Weighted cluster bounds for the Hubbard model on a chain with four-rings and five sites per cell at n = 1

Spin-½ electrons move on an infinite one-dimensional lattice with sites A, B, C, D and E in each cell. Each cell's bonds, with the far end's cell offset in brackets, are of two types:
  α: A–B, A–E, B–D, D–E
  β: B–C, C–E, B–C(1), E–C(1)
Coordination numbers are 2 for A and D, and 4 for B, C and E.

  H = −Σ_bonds t T_ij + Σ_sites (U/2) q_i²,

with T_ij = Σ_σ (c†_iσ c_jσ + h.c.) and q_i = n_i − 1. Here t = 1 and U = 6. There is n = 1 electron per site, and e is the ground-state energy per site. How well do clusters of 2 to 8 sites, and stars, bound e from below?

Bounds are rounded outwards (lower ones down, upper ones up), and levels are rounded down unless marked “about”; a tiny safety margin can shift even round values. Unless stated otherwise, gaps and percentages come from the printed numbers.

Single bonds. Sharing each site's terms equally among its bonds writes H as a sum of two-site operators h.
  α, 4 per cell (1 = A, 2 = B): h = −T_12 + 1.5 q_1² + 0.75 q_2². Its covalent and even ionic singlets form [[0, −2], [−2, 2.25]]. With N = 0 to 4 electrons the lowest levels are 2.25, 1.125 − 0.125√73 ≥ 0.0569, 1.125 − 0.125√337 ≥ −1.1697, 1.125 − 0.125√73 ≥ 0.0569 and 2.25.
  β, 4 per cell (1 = B, 2 = C): h = −T_12 + 0.75(q_1² + q_2²). Its covalent and even ionic singlets form [[0, −2], [−2, 1.5]]. The levels are 1.5, −0.25, 0.75 − 0.25√73 ≥ −1.3861, −0.25 and 1.5.
The minima add, so e ≥ [4 × (−1.1697) + 4 × (−1.3861)]/5 ≥ −2.0447.

Stars. Give each site its own terms and half of each of its bonds. Its neighbours then enter through a single orbital 2, with hopping ½√(Σt²).
  A and D: Σt² = 2 × 1², so h = −√0.5 T_12 + 3 q_1², with lowest levels 3, 1.5 − 0.5√11 ≥ −0.1584, 1.5 − 0.5√17 ≥ −0.5616, 1.5 − 0.5√11 ≥ −0.1584 and 3 for N = 0 to 4.
  B and E: Σt² = 4 × 1², so h = −T_12 + 3 q_1², with lowest levels 3, 1.5 − 0.5√13 ≥ −0.3028, −1, 1.5 − 0.5√13 ≥ −0.3028 and 3 for N = 0 to 4.
  C: Σt² = 4 × 1², so h = −T_12 + 3 q_1², with lowest levels 3, 1.5 − 0.5√13 ≥ −0.3028, −1, 1.5 − 0.5√13 ≥ −0.3028 and 3 for N = 0 to 4.
So e ≥ [2 × (−0.5616) + 2 × (−1.0000) − 1.0000]/5 ≥ −0.8247.

Upper bounds come from trial states. Uncorrelated sites, filled at random so as to minimize just the on-site terms, have energy 0. A Hartree–Fock state (local spins up to 0.46, a net spin of 0.10 per site) gives e ≤ −0.4649. Matrix-product states of bond dimension 16, 40 and 100 give e ≤ −0.5140, −0.5150 and −0.5152, the last with Sᶻ = 1/2 per cell. A gap is the distance from a lower bound to −0.5152, relative to the energy 0.5152 gained over the uncorrelated sites.

Anderson's clusters. Averaging a ground state over the lattice's symmetries keeps its energy and gives equivalent terms equal means. The equivalent sites are A ~ D and B ~ E. So if a cluster operator h has the same total coefficient, for each type of term, as one cell of H, then 5e = ⟨h⟩, which is at least the lowest level λ of h over all sectors of particle number and Sᶻ. Particle–hole symmetry makes a chemical potential unnecessary. A cluster's means refer to the lowest state of h, or to a mixture if there are several. The table gives the lower bound on e when each total is shared equally, and when the shares are optimized. Sites are named by position, so B1 is site B of cell 1.
row | sites | shape | bonds | largest sector | equal weights | optimized | gap | seconds
(a) | A0 B0 C0 | path | 1α 1β | 9 | −1.3012 | −1.3012 | 153% | <0.1
(b) | A0 B0 C0 E0 | 4-ring | 2α 2β | 36 | −0.8829 | −0.8829 | 71% | <0.1
(c) | A0 B0 C0 D0 E0 | three 4-rings | 4α 2β | 100 | −0.7666 | −0.7666 | 49% | <0.1
(d) | A0 B0 C0 D0 E0 C1 | six 4-rings | 4α 4β | 400 | −0.5795 | −0.5795 | 12% | 0.1
(e) | A0 B0 C0 D0 E0 B1 C1 | six 4-rings, one dangling site | 4α 5β | 1225 | −0.6478 | −0.5623 | 9.1% | 0.6
(f) | A0 B0 D0 E0 A1 B1 C1 E1 | four 4-rings | 6α 4β | 4900 | −0.6708 | −0.6421 | 25% | 3
(g) | A0 B0 C0 D0 E0 B1 C1 E1 | six 4-rings, two dangling sites | 4α 6β | 4900 | −0.6615 | −0.5475 | 6.3% | 3
With equal weights (e), (f) and (g) each lose to some smaller cluster. Optimized, (e) with 7 sites beats every equal-weight row.

Number the sites as listed, from 1. Row (g) has bonds α 12 15 24 45, β 23 27 35 57 67 78. In its certificate, h is the sum over rows of the coefficient times the average of the operators.
operators | equal share | mean at equal shares (uncertified) | optimized coefficient, rounded
T_ij on β bonds, total −4:
  T_23, T_35 | 1/3 | 0.54 | −1.37
  T_27, T_57 | 1/3 | 0.42 | −2.11
  T_67, T_78 | 1/3 | 0.94 | −0.52
q_i² on B and E, total 6:
  q_2², q_5² | 1/2 | 0.17 | 6
  q_6², q_8² | 1/2 | 0.10 | 0
q_i² on C, total 3:
  q_3² | 1/2 | 0.08 | 0.24
  q_7² | 1/2 | 0.21 | 2.76
The terms that leave no choice add −4(T_12 + T_15 + T_24 + T_45)/4 + 6(q_1² + q_4²)/2.
With 0, 1, 2, … electrons the lowest levels are about 15.00, 9.45, 4.54, 1.95, −0.28, −2.31, −2.65, −2.737, −2.737, −2.737, −2.65, −2.31, −0.28, 1.95, 4.54, 9.45, 15.00. The proved minimum gives e ≥ −2.7374/5 ≥ −0.5475. Equal weights let ⟨T_67⟩ exceed ⟨T_27⟩ by 0.52, and the optimum brings both to about 0.58.

Reweighting (g) gains 0.1140, or 78% of its gap at equal weights. By the unrounded bounds of separate runs, reweighting only q_i² gives 44% of that gain and only T_ij gives 25%.

The gap 0.0323 of (g) splits among the terms of H by the difference of their uncertified means:
term | coefficient per site | mean in the bound | in the best trial state | part of the gap
T_ij on α bonds | −0.8 | 0.54233 | 0.56640 | −0.0193
T_ij on β bonds | −0.8 | 0.58129 | 0.49785 | 0.0668
q_i² on A and D | 1.2 | 0.07607 | 0.07907 | 0.0036
q_i² on B and E | 1.2 | 0.14847 | 0.13593 | −0.0150
q_i² on C | 0.6 | 0.13664 | 0.13028 | −0.0038

Result: −0.5475 ≤ e ≤ −0.5152, a gap of 6.3%. The lower bound comes from row (g), as worked above. The best mean-field energy found, −0.4649, is too high by 0.0503 to 0.0826.